Diffusion coefficient of a generalized exclusion process with up to 3 particles a site

Each site of an infinite chain holds 0 to 3 particles. Strings of adjacent sites change at these rates:
10 ⇌ 01: 3 both ways
11 ⇌ 02: 3/2 forward, 3 back
12 ⇌ 03: 2 both ways
20 ⇌ 11: 3 forward, 3/2 back
21 ⇌ 12: 4 both ways
22 ⇌ 13: 8 forward, 4 back
30 ⇌ 21: 2 both ways
31 ⇌ 22: 4 forward, 8 back
32 ⇌ 23: 3 both ways
In equilibrium the sites are independent, and 0, 1, 2, 3 have probabilities 1/3, 1/3, 1/6, 1/6. Particles are conserved, so there is no gap: if nothing else is conserved, hydrodynamics predicts that a wave of small wave number k relaxes at the rate Dk². Bound the Green–Kubo coefficient D.

Bounds are rounded outwards (lower ones down, upper ones up). Percentages come from the printed bounds, and the one after “at least” is rounded down.

The density is 7/6, and the particle number's variance per site is χ = 41/36. By the Varadhan–Spohn formula, Dχ is the infimum of ΣPc(d + δG)². The sum is over the forward moves, of probability P, rate c and particle displacement d, and δG is the change in any weighted count G of local patterns. G = 0 gives Dχ ≤ (1/9)(3) + (1/9)(3/2) + (1/18)(2) + (1/18)(3) + (1/18)(4) + (1/36)(8) + (1/18)(2) + (1/18)(4) + (1/36)(3) = 59/36, so D ≤ 59/41.

Upper bounds. Let N count a pattern, with * for any site. Scaling one count optimally removes b²/A, where b = ΣPc·d·δG and A = ΣPc·δG². For G = N(13) − N(31), the flux Pc splits by (d, δG) as (1, −2): 5/324, (1, −1): 25/108, (1, 0): 35/36, (1, 1): 133/324, (1, 2): 1/108. The distinct gains from a pattern of up to 2 sites that contains no 0, alone or less its mirror image:
G | b | A | D ≤
N(12) | 5/108 | 211/324 | 1.437
N(13) | 1/12 | 187/324 | 1.429
N(23) | 5/108 | 169/648 | 1.432
N(12) − N(21) | 5/54 | 86/81 | 1.432
N(13) − N(31) | 1/6 | 20/27 | 1.407
N(23) − N(32) | 5/54 | 31/54 | 1.426
Together, N(13) − N(31), N(23) − N(32) and N(12) − N(21) have A = [[240,−125,−134], [−125,186,121], [−134,121,344]]/324 and b = (1/6, 5/54, 5/54). The weights −A⁻¹b = (−0.524, −0.420, −0.144) remove b·A⁻¹b, and give D ≤ 1.317.

Lower bounds. Take other reversible rates a, of either sign, on the same moves, such that forward minus backward rates in a window equal h(window less its last site) − h(window less its first). Then ΣPa·δG = 0 for every G, and Cauchy–Schwarz gives Dχ ≥ (ΣPad)²/Σ(Pa²/c).
With each rule padded to 2 sites, take a = 5 for 10→01, 4 for 11→02, 11 for 12→03, 8 for 20→11, 14 for 21→12, 12 for 22→13, 11 for 30→21, 6 for 31→22, 3 for 32→23. Then h = 5[1] + 8[2] + 11[3], where brackets test a pattern. So Dχ ≥ (151/36)²/(1493/108), and D ≥ 1.117.

Optimizing over all patterns, or all such rates, within a window:
sites | independent choices of a | D ≥ | D ≤ | seconds
2 | 3 | 1.117 | 1.317 | <0.01
3 | 3 | 1.117 | 1.307 | 0.05
4 | 24 | 1.284 | 1.306 | 1
5 | 78 | 1.289 | – | 1

So 1.289 ≤ D ≤ 1.306, a width of 1.3% of the upper bound. The uncorrelated estimate G = 0 is too high by at least 10%. With the same rates at other densities (a on 4 sites, G on 3):
density | bound from G = 0 | D ≥ | D ≤
183/1630 | 2.634 | 2.627 | 2.628
27/76 | 2.002 | 1.946 | 1.954
105/44 | 1.717 | 1.650 | 1.659
2367/830 | 2.326 | 2.317 | 2.319